The best shape of cluster for the attractive Hubbard model on the kagome lattice at n = 1

Spin-½ electrons move on an infinite two-dimensional lattice with sites A, B and C in each cell. Each cell's bonds, with the far end's cell offset in brackets, are A–B, A–C, B–C, B–A(1,0), C–A(0,1), B–C(1,−1). Each site has four bonds.

  H = −Σ_bonds t T_ij + Σ_sites U d_i,

with T_ij = Σ_σ (c†_iσ c_jσ + h.c.), n_i = n_i↑ + n_i↓ and d_i = n_i↑ n_i↓. Here t = 1 and U = −3. There is n = 1 electron per site, and e is the ground-state energy per site.

Which of these clusters of six sites gives the highest lower bound on e? Sites are named by position, so B10 is site B of cell (1,0).
  (a) A00 B00 A01 B01 A10 C10
  (b) A01 B01 B10 C10 A11 C11
  (c) A00 B00 C00 A01 B01 C10
  (d) A00 B00 C00 A01 B01 A10
  (e) B00 C00 A01 B01 A10 C10
  (f) A00 B00 C00 A01 B01 C01
  (g) A01 B01 C01 A02 C10 A11

Bounds are rounded outwards (lower ones down, upper ones up), and a tiny safety margin can shift even round values. Gaps come from the printed numbers.

Averaging a ground state over the lattice's symmetries keeps its energy and gives equivalent terms equal means. All sites are equivalent. So if a cluster operator h has the same total coefficient, for each type of term, as one cell of H − μ Σ n_i, then 3e − 3μ = ⟨h⟩, which is at least the lowest level λ of h over all sectors of particle number and Sᶻ. Each bound has its own best μ, and a cluster's means refer to a mixture of the lowest states of h with the right density. A cell has six bonds, so with the sites numbered as listed, equal weights are:
cluster | bonds | shape | weight of a bond | of a site
(a) | 12 25 34 46 56 | path | 6/5 | 1/2
(b) | 12 24 25 34 45 56 | triangle, three dangling sites | 1 | 1/2
(c) | 12 13 23 34 45 56 | triangle, three dangling sites | 1 | 1/2
(d) | 12 13 23 26 34 45 | triangle, three dangling sites | 1 | 1/2
(e) | 12 15 23 34 46 56 | 6-ring | 1 | 1/2
(f) | 12 13 23 34 45 46 56 | two triangles | 6/7 | 1/2
(g) | 12 13 23 25 26 34 56 | two triangles, one dangling site | 6/7 | 1/2

Upper bounds come from trial states. Uncorrelated sites, filled at random so as to minimize just the on-site terms, have energy −1.5. A BCS state (on-site pair amplitudes up to 0.24) gives e ≤ −2.5155. Separate strips holding 8/9 of the bonds, in matrix-product states of bond dimension 120, give e ≤ −2.4780. A gap is the distance from a lower bound to −2.5155, relative to the energy −1.5 + 2.5155 = 1.0155 gained over the uncorrelated sites.

Each bound is at its best μ. N lists the particle numbers in one optimal mixture, with uncertified probabilities.
cluster | equal weights | optimized weights | gap | N | seconds
(a) | −3.6332 | −3.4930 | 96% | 6 | 0.4
(b) | −3.2933 | −2.9331 | 41% | 6 | 0.4
(c) | −3.3925 | −2.9804 | 46% | 4 (0.08), 5 (0.15), 6 (0.62), 8 (0.15) | 0.5
(d) | −3.3503 | −2.9465 | 42% | 5 (0.054), 6 (0.891), 7 (0.055) | 0.9
(e) | −3.4930 | −3.4930 | 96% | 6 | 0.2
(f) | −3.0257 | −2.9015 | 38% | 4 (0.06), 5 (0.01), 6 (0.86), 7 (0.01), 8 (0.04), 9 (0.01), 10 (0.01) | 0.5
(g) | −3.1757 | −2.8731 | 35% | 5 (0.106), 6 (0.788), 7 (0.106) | 0.8

Cluster (g) is best after optimization, while with equal weights (f) is best. Reweighting helps (c) most, by 0.4121.

The weights of (a), at μ = −1.71, round to
  h = −(T_12 + T_34)/2 − 3(T_25 + T_46)/2 − 2 T_56 − 0.3(d_1 + d_3)/2 − 3(d_2 + d_4)/2 − 5.7(d_5 + d_6)/2 + 0.36(n_1 + n_3)/2 + 1.71(n_2 + n_4)/2 + 3.06(n_5 + n_6)/2.
With 0, 1, 2, … electrons the lowest levels are about 0.00, −1.49, −3.97, −4.42, −5.28, −5.27, −5.349, −5.06, −4.86, −3.79, −3.13, −0.44, 1.26. The proved minimum gives e ≥ [−5.3490 − 1.71 × 3]/3 = −3.4930.

The weights of (f), at μ = −0.57, round to
  h = −0.91(T_12 + T_56)/2 − 3.87(T_13 + T_23 + T_45 + T_46)/4 − 1.22 T_34 − 9(d_3 + d_4)/2 − 1.82(n_1 + n_2 + n_5 + n_6)/4 + 3.53(n_3 + n_4)/2.
The levels are about 0.00, −1.73, −3.95, −5.43, −6.994, −6.994, −6.994, −6.994, −6.994, −6.994, −6.994, −5.77, −5.58. The proved minimum gives e ≥ [−6.9944 − 0.57 × 3]/3 ≥ −2.9015.

For (g), at μ = −0.93, h is the sum over rows of the coefficient times the average of the operators.
operators | equal share | mean at equal shares (uncertified) | optimized coefficient, rounded
T_ij, total −6:
  T_12 | 1/7 | 1.10 | −1.45
  T_13 | 1/7 | 1.20 | −0.7
  T_23 | 1/7 | 0.76 | −1.56
  T_25, T_26 | 2/7 | 0.93 | −1.98
  T_34 | 1/7 | 1.21 | −0.2
  T_56 | 1/7 | 1.55 | −0.11
d_i, total −9:
  d_1 | 1/6 | 0.39 | −1.07
  d_2 | 1/6 | 0.18 | −6.07
  d_3 | 1/6 | 0.21 | −1.71
  d_4 | 1/6 | 0.72 | 0.06
  d_5, d_6 | 1/3 | 0.23 | −0.21
n_i, total 2.79:
  n_1 | 1/6 | 1.14 | 0.12
  n_2 | 1/6 | 0.75 | 2.38
  n_3 | 1/6 | 0.81 | 0.36
  n_4 | 1/6 | 1.65 | 0.02
  n_5, n_6 | 1/3 | 0.82 | −0.09
The levels are about 0.00, −1.90, −4.99, −5.35, −5.829, −5.833, −5.830, −5.833, −5.825, −5.65, −5.52, −3.99, −3.42. The proved minimum gives e ≥ [−5.8333 − 0.93 × 3]/3 ≥ −2.8745. A separate certificate, not shown, has less rounded coefficients, and its own minimum over all particle numbers gives −2.8731. Equal weights let ⟨n_4⟩ exceed ⟨n_2⟩ by 0.90, and the optimum brings both to about 1.00.

The gap 0.3576 of (g) splits among the terms of H by the difference of their uncertified means:
term | coefficient per site | mean in the bound | in the best trial state | part of the gap
T_ij | −2 | 0.9463 | 0.7978 | 0.297
d_i | −3 | 0.3268 | 0.3066 | 0.061

Two shapes can share H, each adding its own λ. Pairing (g) with (a), (b), (c), (d), (e) or (f) gains nothing at this precision.

Result: −2.8731 ≤ e ≤ −2.5155, a gap of 35%. The lower bound comes from the separate certificate for cluster (g).

With U tripled, the optimized bounds become (a) −5.6198, (b) −5.2484, (c) −5.3340, (d) −5.2762, (e) −5.6193, (f) −5.2739 and (g) −5.1756, so the lead is unchanged.